Magnetization steps of spins 3/2 on a ring of 12 with second-neighbour bonds

All 12 sites have spin s = 3/2. H = Σ J Sᵢ·Sⱼ over 24 bonds:
J = 4 on 1–2, 1–12, 2–3, 3–4, 4–5, 5–6, 6–7, 7–8, 8–9, 9–10, 10–11, 11–12
J = 1 on 1–3, 1–11, 2–4, 2–12, 3–5, 4–6, 5–7, 6–8, 7–9, 8–10, 9–11, 10–12
Bound the lowest energy E(S) of each total spin. With M the total Sᶻ, which M are provably the ground state's in H − hM?

Bounds on E(S) are rounded outwards (lower ones down, upper ones up). Gaps, steps and percentages come from the printed numbers.

The polarized state has E(18) = 12×9 + 12×2.25 = 135. A magnon Σ uᵢS⁻ᵢ lowers this by ε if εuᵢ = Σⱼ J sⱼ(uᵢ − uⱼ). Here Σⱼ J sⱼ is 15 on every site, which leads to ε(ε − 21/2)²(ε − 18)²(ε − 45/2)²(ε − 24)(ε² − 27ε + 297/4)² = 0. The largest ε is 24. With each spin split into 2s spins 1/2, magnons are bosons whose hard cores and SᶻSᶻ repulsion (J > 0) only raise the energy, so E(18 − k) ≥ 135 − 24k, and ε is the saturation field. A mode with this ε has u = 1 on {1,3,5,7,9,11} and −1 on {2,4,6,8,10,12}.

For S = 3, split H − 4.5M into solvable pieces and their symmetry images, whose minima add up to a lower bound. S(A) sums the spins on the sites A, and a ⊗ b → c gives the sizes of two spins and of their sum. M′ is a piece's own M:
  S₁·S(2,12) is least at 3/2 ⊗ 3 → 3/2: −6 [12 images]
  0.5 S(1,2,3)² − 1.5M′ is least at spin 1/2: 0.5×0.75 − 1.5×(1/2) = −0.375 [12 images]
Bonds in several pieces get their full J: 4×1 = 4 on 1–2 (and bonds equivalent by symmetry). The pieces' fields total 3×1.5 = 4.5 on every site. Subtract the squares' s(s+1) terms, 67.5. The sum is −12×6 − 12×0.375 − 67.5 = −144, so at M = S, E(S) ≥ −144 + 4.5S.

A moment bound minimizes ⟨H⟩ requiring only ⟨O†O⟩ ≥ 0 for spin polynomials O of a given degree (at degree 3, scalars and vectors on connected sites), and that S² acts as S(S+1) in the moments used. From degree 2 it also uses two facts about a sector's lowest state: ⟨[H, Sᵢ·Sⱼ×Sₖ]⟩ = 0, and ⟨[O, [H, O]]⟩ ≥ 0 for O = Σ c Sᵢ·Sⱼ. At S = 3 the sizes are 6 (<0.1 s), 126 (0.2 s) and 800 (1 s) moments. Certified bounds on E(S), with the pieces retuned for each S:
S | multiplets | magnons ≥ | pieces ≥ | degree 1 ≥ | degree 2 ≥ | degree 3 ≥ | trial ≤
17 | 11 | 111.00 | 109.50 | 68.99 | 109.32 | 110.96 | 111.00
16 | 66 | 87.00 | 84.00 | 46.33 | 84.99 | 87.03 | 87.11
15 | 286 | 63.00 | 58.50 | 24.99 | 62.00 | 63.82 | 64.07
14 | 989 | 39.00 | 33.00 | 4.99 | 40.35 | 42.18 | 42.75
13 | 2871 | 15.00 | 10.50 | −13.67 | 20.06 | 21.97 | 22.85
12 | 7216 | −9.00 | −12.00 | −31.01 | 1.11 | 3.12 | 4.10
11 | 16,016 | −33.00 | −30.50 | −47.01 | −16.49 | −14.41 | −13.42
10 | 31,812 | −57.00 | −49.00 | −61.67 | −32.72 | −30.62 | −29.60
9 | 57,068 | −81.00 | −64.50 | −75.01 | −47.59 | −45.49 | −44.40
8 | 93,016 | −105.00 | −80.00 | −87.01 | −61.08 | −59.02 | −57.88
7 | 138,216 | −129.00 | −95.50 | −97.67 | −73.19 | −71.20 | −70.05
6 | 187,396 | −153.00 | −111.00 | −107.01 | −83.89 | −82.01 | −80.90
5 | 231,308 | −177.00 | −119.50 | −115.01 | −93.16 | −91.42 | −90.35
4 | 258,192 | −201.00 | −126.00 | −121.67 | −100.99 | −99.40 | −98.34
3 | 256,816 | −225.00 | −130.50 | −127.01 | −107.31 | −105.93 | −104.89
2 | 220,286 | −249.00 | −135.00 | −131.01 | −112.03 | −110.94 | −110.02
1 | 149,226 | −273.00 | −135.00 | −133.67 | −115.06 | −114.29 | −113.75
0 | 52,844 | −297.00 | −135.00 | −135.01 | −116.50 | −115.89 | −115.30

Relative to the spectrum's width, about 135 + 115.3 = 250.3, the worst gaps to the trial energies are 73% for magnons (at S = 0), 12% for pieces (at S = 6), 17% for degree 1 (at S = 17), 1.3% for degree 2 (at S = 8) and 0.46% for degree 3 (at S = 7).

M = S is lowest wherever its trial energy − hS is below the lower bound − hS′ of every other spin S′. That proves these steps below saturation:
  M = 0 between h = 0 and −114.29 + 115.3 = 1.01
  M = 1 between h = −113.75 + 115.89 = 2.14 and −110.94 + 113.75 = 2.81
  M = 14 between h = 42.75 − 21.97 = 20.78 and 63.82 − 42.75 = 21.07
  M = 15 between h = 64.07 − 42.18 = 21.89 and 87.03 − 64.07 = 22.96
  M = 16 between h = 87.11 − 63.82 = 23.29 and 111 − 87.11 = 23.89
  M = 17 between h = 111 − 87.03 = 23.97 and 135 − 111 = 24
The widest of these, at 5/6 of the full M, spans 4.5% of the saturation field. The table leaves M = 2, 3, 4, 5, 6, 7, 8, 9, 10, 11, 12 and 13 undecided.